The order of the low levels of LiH₂³⁺ (line with spacings R and 3R/2, R = 1.25 bohr)

Two electrons move in the continuum around fixed nuclei: H(1), Li and H(2) lie on a line in that order, with spacings R and 3R/2, where R = 1.25. In atomic units Ĥ = h₁ + h₂ + 1/r₁₂, with h = −∇²/2 − 1/r_H(1) − 3/r_Li − 1/r_H(2). Energies omit the nuclear repulsion, 3/1.25 + 3/1.875 + 1/3.125 = 4.32. The point group is C∞v, of whose rotations about the z axis only multiples of 45° are used to sort the states. Levels are numbered 1¹Σ⁺, 2¹Σ⁺, … in each sector. How much of their order can be proved?

Bounds are rounded outwards (lower ones down, upper ones up). Gaps come from the printed numbers.

The states of h below −0.63 are counted by the eigenvalues above 1 of its Birman–Schwinger kernel. Expanding that in 1950 Sturmians, with a bound on the rest, shows that eigenvalue number 31 is at most 0.945, so there are only 30: 10×σ + 6×π + 3×δ + φ. Gaussian orbitals |i⟩ approximate those, and 6×σ + 3×π + δ more allow for correlation. Bounds on their residuals prove h ≥ Σ eᵢ|i⟩⟨i| − 0.63(1 − P), where P projects on all 44. These are the main ones used below, with their radius about the centre of charge, their mean inverse distance from each kind of centre (which shows where they sit) and their e:

orbital | √⟨r²⟩ | ⟨1/r_H(1)⟩ | ⟨1/r_Li⟩ | ⟨1/r_H(2)⟩ | e
1σ | 0.596 | 0.82 | 3.00 | 0.53 | −5.840
2σ | 1.52 | 1.22 | 0.88 | 0.57 | −2.687
3σ | 1.81 | 0.61 | 0.85 | 0.90 | −2.342
1π | 1.54 | 0.62 | 0.86 | 0.46 | −2.169
4σ | 2.2 | 0.53 | 0.59 | 0.70 | −1.563
2π | 2.5 | 0.47 | 0.49 | 0.48 | −1.324
5σ | 3.0 | 0.48 | 0.50 | 0.41 | −1.247
1δ | 2.7 | 0.40 | 0.46 | 0.35 | −1.182
6σ | 3.5 | 0.41 | 0.46 | 0.33 | −1.129

Without repulsion a configuration has its bare energy, the sum of its e. A state with an electron outside P is only known to lie above −5.840 − 0.63 = −6.470, a ceiling on every bound from these orbitals. Bazley's projection restores part of the repulsion: by Cauchy–Schwarz, 1/r₁₂ is at least the operator that is (Q r₁₂ Q)⁻¹ on a set Q of configurations and 0 elsewhere, so that replacement lowers every level. Here Q holds all 1936 products, and the true Ĥ in the same space gives upper bounds (32 s). Each gap is relative to the level's distance below the one-electron ion at −5.839.

level | leading configuration (uncertified) | its bare energy | lower | upper | gap
1¹Σ⁺ | (1σ)² 96% | −5.840 − 5.840 = −11.680 | −10.075 | −9.952 | 3.0%
1³Σ⁺ | 1σ 2σ 96% | −5.840 − 2.687 = −8.527 | −7.811 | −7.801 | 0.51%
2¹Σ⁺ | 1σ 2σ 87% | −5.840 − 2.687 = −8.527 | −7.732 | −7.709 | 1.2%
2³Σ⁺ | 1σ 3σ 96% | −5.840 − 2.342 = −8.182 | −7.586 | −7.578 | 0.46%
3¹Σ⁺ | 1σ 3σ 83% | −5.840 − 2.342 = −8.182 | −7.478 | −7.440 | 2.4%
1³Π | 1σ 1π 95% | −5.840 − 2.169 = −8.009 | −7.308 | −7.297 | 0.75%
1¹Π | 1σ 1π 91% | −5.840 − 2.169 = −8.009 | −7.244 | −7.221 | 1.7%
3³Σ⁺ | 1σ 4σ 94% | −5.840 − 1.563 = −7.403 | −6.899 | −6.888 | 1.0%
4¹Σ⁺ | 1σ 4σ 89% | −5.840 − 1.563 = −7.403 | −6.881 | −6.866 | 1.5%
2³Π | 1σ 2π 93% | −5.840 − 1.324 = −7.164 | −6.724 | −6.714 | 1.1%
2¹Π | 1σ 2π 93% | −5.840 − 1.324 = −7.164 | −6.722 | −6.711 | 1.3%
4³Σ⁺ | 1σ 5σ 85% | −5.840 − 1.247 = −7.087 | −6.684 | −6.675 | 1.1%
5¹Σ⁺ | 1σ 5σ 78% | −5.840 − 1.247 = −7.087 | −6.663 | −6.649 | 1.7%
5³Σ⁺ | 1σ 6σ 88% | −5.840 − 1.129 = −6.969 | −6.623 | −6.613 | 1.3%
1³Δ | 1σ 1δ 91% | −5.840 − 1.182 = −7.022 | −6.616 | −6.606 | 1.3%
1¹Δ | 1σ 1δ 91% | −5.840 − 1.182 = −7.022 | −6.615 | −6.605 | 1.3%

The same calculation puts every other level at −6.590 or above, so exactly 5·1 + 3·2 + 5·3 + 3·6 = 44 states lie lower, counting each level's spin and spatial degeneracy. The proved order is 1¹Σ⁺ < 1³Σ⁺ < 2¹Σ⁺ < 2³Σ⁺ < 3¹Σ⁺ < 1³Π < 1¹Π < 3³Σ⁺ < 4¹Σ⁺ < {2³Π, 2¹Π} < 4³Σ⁺ < 5¹Σ⁺ < {5³Σ⁺, 1³Δ, 1¹Δ}, with overlapping enclosures in braces.

Separate Temple–Lehmann bounds with correlated Gaussians narrow 1¹Σ⁺ to [−9.96133588, −9.96132923], 1³Σ⁺ to [−7.803729, −7.803102] and 1³Π to [−7.299406, −7.299025].

Where one configuration makes up at least half of both a triplet and a singlet of the same symmetry, the best of these enclosures test Hund's rule. The means are those of the pure configuration in each spin:

configuration | levels | ⟨r₁₂⟩ | ⟨1/r₁₂⟩ | singlet − triplet | lower level
1σ 2σ | 1³Σ⁺, 2¹Σ⁺ | 1.53, 1.41 | 0.763, 0.922 | [0.071102, 0.094729] | triplet
1σ 3σ | 2³Σ⁺, 3¹Σ⁺ | 1.83, 1.80 | 0.627, 0.781 | [0.100, 0.146] | triplet
1σ 1π | 1³Π, 1¹Π | 1.56, 1.45 | 0.762, 0.902 | [0.055025, 0.078406] | triplet
1σ 4σ | 3³Σ⁺, 4¹Σ⁺ | 2.16, 2.15 | 0.542, 0.583 | [0.007, 0.033] | triplet
1σ 2π | 2³Π, 2¹Π | 2.40, 2.40 | 0.482, 0.490 | [−0.008, 0.013] | undecided
1σ 5σ | 4³Σ⁺, 5¹Σ⁺ | 2.82, 2.80 | 0.458, 0.511 | [0.012, 0.035] | triplet
1σ 1δ | 1³Δ, 1¹Δ | 2.57, 2.56 | 0.453, 0.458 | [−0.009, 0.011] | undecided